Lowest level of a polyomino of 15 squares with repulsive, hard and free walls

· · · A ·
B C D E F
G H I J K
L M · · ·
N O · · ·

In the union of these 15 unit squares, a particle has the energy ∫|∇ψ|² + ∮αψ², so that ∂ψ/∂n + αψ = 0 on the boundary. Here α = 0 (free, or Neumann) along the top of BCD; α = ∞ (hard, ψ = 0) along the left of BGLN, the right of MO and the right of FK; and α = 5 on every other wall. Bound the lowest eigenvalue λ, in the continuum. Also bound s = ∫ψ² over the walls with α = 5, for the normalized ground state.

Bounds are rounded outwards (lower ones down, upper ones up). Gaps and the bounds on s come from the printed numbers.

Along a straight run of squares, the energy per unit probability is at least the lowest level of an interval with the same length and end coefficients.

direction | runs | length | α at the ends | level ≥
along x | A | 1 | 5, 5 | 5.218
along x | BCDEF, GHIJK | 5 | ∞, ∞ | 0.394
along x | LM, NO | 2 | ∞, ∞ | 2.467
along y | AEJ | 3 | 5, 5 | 0.856
along y | BGLN, CHMO | 4 | 0, 5 | 0.139
along y | DI | 2 | 0, 5 | 0.510
along y | FK | 2 | 5, 5 | 1.726

No square's two runs are cheaper than B's, so slicing gives λ ≥ 0.533.

From above, try a piecewise bilinear ψ with these corner values:

 ·  ·  · −1  0  ·
 0 16 20  6  2  0
 0 12 15 11  5  0
 0  6  0  3  1  0
 0  1  0  ·  ·  ·
 0  0  0  ·  ·  ·

Summed over A to O, ∫|∇ψ|² = (160 + 1216 + 196 + 586 + 250 + 96 + 576 + 756 + 844 + 328 + 94 + 136 + 136 + 4 + 4)/6 = 897 and ∫ψ² = (184 + 2368 + 9028 + 6352 + 1420 + 156 + 1008 + 2808 + 2302 + 1060 + 124 + 172 + 172 + 4 + 4)/36 = 1509/2. The integral of ψ² is 21 where α = 5. So λ ≤ 668/503 ≤ 1.329.

Hersch's method gives each shared edge its own number p, and adds p∫ψ² over that edge to the energy on one side and −p∫ψ² on the other, which changes nothing in total. Each square then separates into intervals with these Robin coefficients at their ends (α at walls), and λ is at least the lowest square's level. The table gives each interval's two coefficients and its ground state, with rounded constants and coordinates measured within the square, and adds up the exact levels, each rounded down.

square | x ends: ground state | y ends: ground state | level ≥
A | (5, 5): sin(2.28x + 0.43) | (−2.07, 5): sinh(2.04(1−y) + 0.43) | 5.218 − 4.166 = 1.052
B | (∞, −0.76): sin(0.828x) | (0.39, 0): cos(0.587(1−y)) | 0.686 + 0.344 = 1.030
C | (0.76, 0.03): cos(0.798x − 0.76) | (0.46, 0): cos(0.630(1−y)) | 0.637 + 0.397 = 1.034
D | (−0.03, 0.9): cos(0.804x + 0.037) | (0.44, 0): cos(0.618(1−y)) | 0.646 + 0.382 = 1.028
E | (−0.9, 1.3): sinh(0.826(1−x) + 0.75) | (0.42, 2.07): sin(1.31(1−y) + 0.57) | −0.683 + 1.727 = 1.044
F | (−1.3, ∞): sinh(0.978(1−x)) | (0.16, 5): sin(1.41(1−y) + 0.27) | −0.956 + 1.985 = 1.029
G | (∞, −0.65): sin(0.990x) | (0.74, −0.39): sin(0.234y + 0.31) | 0.979 + 0.054 = 1.033
H | (0.65, 0.22): cos(0.881x − 0.64) | (1.51, −0.46): sin(0.512y + 0.33) | 0.775 + 0.262 = 1.037
I | (−0.22, 0.48): cos(0.377x + 0.53) | (5, −0.44): sin(0.949y + 0.19) | 0.141 + 0.900 = 1.041
J | (−0.48, 1.13): sin(0.297(1−x) + 0.26) | (5, −0.42): sin(0.971y + 0.19) | 0.088 + 0.942 = 1.030
K | (−1.13, ∞): sinh(0.633(1−x)) | (5, −0.16): sin(1.20y + 0.24) | −0.401 + 1.446 = 1.045
L | (∞, −0.5): sin(1.17x) | (1.39, −0.74): sinh(0.559y + 0.43) | 1.358 − 0.313 = 1.045
M | (0.5, ∞): sin(1.84(1−x)) | (1.28, −1.51): cosh(1.52y + 1.2) | 3.373 − 2.318 = 1.055
N | (∞, 0.09): sin(1.63x) | (5, −1.39): sinh(1.26y + 0.26) | 2.644 − 1.597 = 1.047
O | (−0.09, ∞): sin(1.51(1−x)) | (5, −1.28): sinh(1.12y + 0.23) | 2.284 − 1.248 = 1.036

Hence λ ≥ 1.028, set by D. Subdividing tightens this. Each row below uses the optimal p on its grid for the lower bound, and Rayleigh–Ritz with piecewise biquadratic functions for the upper one. Graded parts grow as 1:3:5:… from both ends.

parts per side | numbers p | functions | lower | upper | gap/upper | time
1 | 20 | 62 | 1.035 | 1.136 | 8.9% | 9 ms
2 equal | 100 | 246 | 1.057 | 1.116 | 5.3% | 30 ms
4 graded | 440 | 974 | 1.080 | 1.102 | 2.0% | 50 ms
8 graded | 1840 | 3870 | 1.0905 | 1.0984 | 0.72% | 0.2 s
16 graded | 7520 | 15422 | 1.0943 | 1.0973 | 0.27% | 1.0 s

If α = 5 is changed to β, the old ground state shows that the new level is at most 1.0973 + (β − 5)s.

β | lower | upper | hence
2.5 | 1.0187 | 1.0242 | s ≤ 0.0315
4.5 | 1.0836 | 1.0882 | s ≤ 0.0274
5.5 | 1.1013 | 1.1056 | s ≥ 0.00800
7.5 | 1.1246 | 1.1287 | s ≥ 0.0109

The best biquadratic trial state has s = 0.0174, with 63.0% along the bottom of IJK, 24.4% along the left of A, 6.0% along the right of A, 5.5% along the top of F and 1.1% along the other two.